Where are the electrons of U⁴⁶⁺?

U⁴⁶⁺ (palladium-like uranium) has 46 electrons and a fixed nucleus, with H = Σᵢ(−½∇ᵢ² − 92/rᵢ) + W (continuum, nonrelativistic, atomic units), where W sums 1/rᵢⱼ over 1035 pairs. Let n count the electrons within R of the nucleus. Bound ⟨n⟩ in an exact ground state, of energy E, for R = 0.022, 0.074, 0.21 and 0.51 bohr.

Bounds are rounded outwards (lower ones down, upper ones up). The gap and percentages come from the printed numbers.

The Hartree–Fock determinant [Kr] 4d¹⁰ ¹S gives E ≤ −24298. So for any number t, a lower bound L on H + tn gives, in the ground state, t⟨n⟩ ≥ L − E ≥ L + 24298. Smearing the 46 electrons to Gaussians of width s lowers their repulsion, and their difference from a screening charge (charges q shaped like exp(−r²/a²)) has a positive Coulomb energy. Dropping that square gives Onsager's inequality W ≥ Σᵢu(rᵢ) − D, with u(r) = maxₛ[Σq erf(r/√(a² + s²))/r − 1/(√(2π)s)] and D = ΣΣqq′/√(π(a² + a′²)). That leaves independent electrons, whose lowest levels we add up. At t = 0, (q, a) = (1.5, 0.015), (5.8, 0.043), (16.1, 0.11), (22.4, 0.28) gives D ≤ 5385.53 (the unrounded sum of self-energies near 59.8, 312, 940, 715 and cross terms near 216, 245, 135, 892, 518, 1353). At a few radii, with one term for each Gaussian and the smeared electron's self-energy last, adding the terms as rounded:

r | best s | u(r) | screened charge 92 − ru
0.01 | 0.011 | 83 + 145 + 164 + 90 − 36 = 446 | 87.5
0.02 | 0.014 | 62 + 136 + 162 + 90 − 28 = 422 | 83.6
0.05 | 0.023 | 29.7 + 98.9 + 151.6 + 89.0 − 17.3 = 351.9 | 74.4
0.1 | 0.037 | 15.0 + 57.3 + 125.1 + 85.9 − 10.8 = 272.5 | 64.8
0.2 | 0.065 | 7.5 + 29.0 + 78.3 + 75.6 − 6.1 = 184.3 | 55.1
0.5 | 0.17 | 3.00 + 11.60 + 32.18 + 43.42 − 2.35 = 87.85 | 48.1
1 | 0.42 | 1.50 + 5.80 + 16.08 + 22.29 − 0.95 = 44.72 | 47.3

Lower bounds on the filled levels of −½∇² − 92/r + u are 1s² −3802.16, 2s² −731.40, 2p⁶ −712.09, 3s² −243.90, 3p⁶ −234.42, 3d¹⁰ −216.47, 4s² −110.79, 4p⁶ −106.35, 4d¹⁰ −98.19, so E ≥ −19240.26 − 5385.53 ≥ −24626. That gap, 328 or 1.3% of the upper bound's size, gets divided by t, so t can't be small, while a large t distorts the atom.

The term tn is a barrier of radius R for t > 0, which bounds the count from below, and a well for t < 0, which bounds it from above. The screening is refitted each time. The table has the best t tried from a round series, and, if that gives information, a smaller and a larger one.

R | t | L | count
0.022 | 700 | −23260 | ≥ 1.4
0.022 | 1500 | −21836 | ≥ 1.6
0.022 | 3000 | −19607 | ≥ 1.5
0.022 | −700 | −26115 | ≤ 2.6
0.022 | −1500 | −27991 | ≤ 2.5
0.022 | −3000 | −32193 | ≤ 2.7
0.074 | 150 | −23175 | ≥ 7.4
0.074 | 300 | −21845 | ≥ 8.1
0.074 | 700 | −19076 | ≥ 7.4
0.074 | −150 | −26210 | ≤ 12.8
0.074 | −300 | −27947 | ≤ 12.2
0.074 | −700 | −33459 | ≤ 13.1
0.21 | 70 | −22731 | ≥ 22.3
0.21 | 150 | −20754 | ≥ 23.6
0.21 | 300 | −18433 | ≥ 19.5
0.21 | −30 | −25472 | ≤ 39.2
0.21 | −70 | −26660 | ≤ 33.8
0.21 | −150 | −29501 | ≤ 34.7
0.51 | 20 | −23731 | ≥ 28.3
0.51 | 50 | −22453 | ≥ 36.9
0.51 | 100 | −20787 | ≥ 35.1
0.51 | −1000 | −70542 | ≤ 46.3 (no information)

For the barrier of height 1500 and radius 0.022, (q, a) = (1.4, 0.017), (5.8, 0.047), (15.7, 0.11), (23, 0.28) gives D ≤ 5258.47 and, per electron, the lower bounds 1s² −2757.00, 2p⁶ −664.99, 2s² −650.86, 3s² −226.07, 3p⁶ −222.27, 3d¹⁰ −217.90, 4s² −104.92, 4p⁶ −102.17, 4d¹⁰ −98.40, so H + tn ≥ −16577.28 − 5258.47 ≥ −21836. Hence ⟨n⟩ ≥ (−21836 + 24298)/1500 ≥ 1.6.

For the well of depth 1500 and radius 0.022, (q, a) = (1.9, 0.015), (4.9, 0.038), (15.6, 0.1), (23.4, 0.27) gives D ≤ 5612.81 and, per electron, the lower bounds 1s² −4977.84, 2p⁶ −799.98, 2s² −785.22, 3s² −255.09, 3p⁶ −254.80, 3d¹⁰ −213.53, 4s² −114.20, 4p⁶ −112.71, 4d¹⁰ −97.23, so H + tn ≥ −22377.24 − 5612.81 ≥ −27991. Hence ⟨n⟩ ≤ (−27991 + 24298)/(−1500) ≤ 2.5.

Taking the best rows, and that the count lies between 0 and 46:

R | subshells with ⟨r⟩ < R | determinant's count | certified count | enclosed charge 92 − ⟨n⟩
0.022 | 1s | 2.0 | 1.6 to 2.5 | 89.5 to 90.4
0.074 | 1s 2s 2p | 10.0 | 8.1 to 12.2 | 79.8 to 83.9
0.21 | 1s 2s 2p 3s 3p 3d | 27.7 | 23.6 to 33.8 | 58.2 to 68.4
0.51 | 1s 2s 2p 3s 3p 3d 4s 4p 4d | 45.0 | 36.9 to 46.0 | 46.0 to 55.1

The intervals span 45%, 41%, 37% and 20% of the determinant's counts. On average at most 9.1 electrons lie beyond 0.51 bohr.